A ferromagnet with one antiferromagnetic bond on a graph of six sites and ten bonds

For spins ½, Dᵢⱼ = 1/4 − Sᵢ·Sⱼ projects a pair on its singlet. Up to which K is the polarized state, of energy 0, a ground state?
  (a) H = 3D₁₃ + 4D₂₃ + 4D₂₄ + 4D₂₅ + 4D₃₄ + 4D₃₅ + 4D₄₅ + 3D₄₆ + 3D₅₆ − K·D₁₂
  (b) H = 4D₁₂ + 4D₁₃ + 3D₂₄ + 3D₂₅ + 3D₃₄ + 3D₃₅ + D₄₅ + 4D₄₆ + 4D₅₆ − K·D₂₃
  (c) H = D₁₂ + D₁₃ + D₂₃ + D₂₄ + D₂₅ + D₃₄ + D₃₅ + D₄₅ + D₅₆ − K·D₄₆
  (d) H = D₁₂ + 3D₁₃ + D₂₄ + D₂₅ + 4D₃₄ + 4D₃₅ + 3D₄₅ + 4D₄₆ + 4D₅₆ − K·D₂₃

Bounds are rounded outwards (lower ones down, upper ones up).

(a) By the octopus inequality of Caputo, Liggett and Richthammer, a star of positive couplings obeys Σᵢ JᵢDₖᵢ ≥ Σ JᵢJⱼDᵢⱼ/ΣJ, summed over the pairs of its ends, just as a star of conductances equals a mesh. Remove sites 6, 4, 5 and 3 in turn:
  3D₄₆ + 3D₅₆ ≥ (3/2)D₄₅, making (11/2)D₄₅
  4D₂₄ + 4D₃₄ + (11/2)D₄₅ ≥ (32/27)D₂₃ + (44/27)D₂₅ + (44/27)D₃₅, making (140/27)D₂₃, (152/27)D₂₅ and (152/27)D₃₅
  (152/27)D₂₅ + (152/27)D₃₅ ≥ (76/27)D₂₃, making 8D₂₃
  3D₁₃ + 8D₂₃ ≥ (24/11)D₁₂
So H ≥ (24/11 − K)D₁₂, whatever the number of flipped spins.

One flipped spin with amplitudes cᵢ has 2⟨ψ|Dᵢⱼ|ψ⟩ = (cᵢ − cⱼ)². Take the network's voltages, in reverse order: c₁ = 22, c₂ = 0,
  c₃ = (3c₁ + 8c₂)/11 = 6
  c₅ = (c₂ + c₃)/2 = 3
  c₄ = (8c₂ + 8c₃ + 11c₅)/27 = 3
  c₆ = (c₄ + c₅)/2 = 3
Then 2⟨ψ|H|ψ⟩ = 3·16² + 4·6² + 4·3² + 4·3² + 4·3² + 4·3² − 22²K = 1056 − 484K. The threshold is exactly K = 24/11 ≈ 2.1818.

Subtracting the mean of c leaves this unchanged, and makes the squared norm 547 − 37²/6 = 1913/6. At K = 3, then, the ground-state energy is at least 24/11 − 3 = −9/11 ≥ −0.8182 and at most (1056 − 1452)/(2·(1913/6)) = −1188/1913 ≤ −0.6210. Numerically (uncertified) it is −0.642.

(b) Remove sites 1, 6, 4 and 5 in turn:
  4D₁₂ + 4D₁₃ ≥ 2D₂₃
  4D₄₆ + 4D₅₆ ≥ 2D₄₅, making 3D₄₅
  3D₂₄ + 3D₃₄ + 3D₄₅ ≥ D₂₃ + D₂₅ + D₃₅, making 3D₂₃, 4D₂₅ and 4D₃₅
  4D₂₅ + 4D₃₅ ≥ 2D₂₃, making 5D₂₃
So H ≥ (5 − K)D₂₃.

The voltages are c₂ = 2, c₃ = 0,
  c₅ = (c₂ + c₃)/2 = 1
  c₄ = (c₂ + c₃ + c₅)/3 = 1
  c₆ = (c₄ + c₅)/2 = 1
  c₁ = (c₂ + c₃)/2 = 1
Then 2⟨ψ|H|ψ⟩ = 4·1² + 4·1² + 3·1² + 3·1² + 3·1² + 3·1² − 2²K = 20 − 4K. The threshold is exactly K = 5.

The squared norm becomes 8 − 6²/6 = 2. At K = 6, then, the ground-state energy is at least 5 − 6 = −1 and at most (20 − 24)/(2·2) = −1. Numerically it is −1.000.

(c) Remove sites 1, 2, 3 and 5 in turn:
  D₁₂ + D₁₃ ≥ (1/2)D₂₃, making (3/2)D₂₃
  (3/2)D₂₃ + D₂₄ + D₂₅ ≥ (3/7)D₃₄ + (3/7)D₃₅ + (2/7)D₄₅, making (10/7)D₃₄, (10/7)D₃₅ and (9/7)D₄₅
  (10/7)D₃₄ + (10/7)D₃₅ ≥ (5/7)D₄₅, making 2D₄₅
  2D₄₅ + D₅₆ ≥ (2/3)D₄₆
So H ≥ (2/3 − K)D₄₆.

The voltages are c₄ = 6, c₆ = 0,
  c₅ = (2c₄ + c₆)/3 = 4
  c₃ = (c₄ + c₅)/2 = 5
  c₂ = (3c₃ + 2c₄ + 2c₅)/7 = 5
  c₁ = (c₂ + c₃)/2 = 5
Then 2⟨ψ|H|ψ⟩ = 1² + 1² + 1² + 1² + 2² + 4² − 6²K = 24 − 36K. The threshold is exactly K = 2/3 ≈ 0.6667.

The squared norm becomes 127 − 25²/6 = 137/6. At K = 1, then, the ground-state energy is at least 2/3 − 1 = −1/3 ≥ −0.3334 and at most (24 − 36)/(2·(137/6)) = −36/137 ≤ −0.2627. Numerically it is −0.275.

(d) Remove sites 1, 6, 4 and 5 in turn:
  D₁₂ + 3D₁₃ ≥ (3/4)D₂₃
  4D₄₆ + 4D₅₆ ≥ 2D₄₅, making 5D₄₅
  D₂₄ + 4D₃₄ + 5D₄₅ ≥ (2/5)D₂₃ + (1/2)D₂₅ + 2D₃₅, making (23/20)D₂₃, (3/2)D₂₅ and 6D₃₅
  (3/2)D₂₅ + 6D₃₅ ≥ (6/5)D₂₃, making (47/20)D₂₃
So H ≥ (47/20 − K)D₂₃.

The voltages are c₂ = 20, c₃ = 0,
  c₅ = (c₂ + 4c₃)/5 = 4
  c₄ = (c₂ + 4c₃ + 5c₅)/10 = 4
  c₆ = (c₄ + c₅)/2 = 4
  c₁ = (c₂ + 3c₃)/4 = 5
Then 2⟨ψ|H|ψ⟩ = 15² + 3·5² + 16² + 16² + 4·4² + 4·4² − 20²K = 940 − 400K. The threshold is exactly K = 47/20 = 2.35.

The squared norm becomes 473 − 37²/6 = 1469/6. At K = 3, then, the ground-state energy is at least 47/20 − 3 = −0.65 and at most (940 − 1200)/(2·(1469/6)) = −60/113 ≤ −0.5309. Numerically it is −0.542.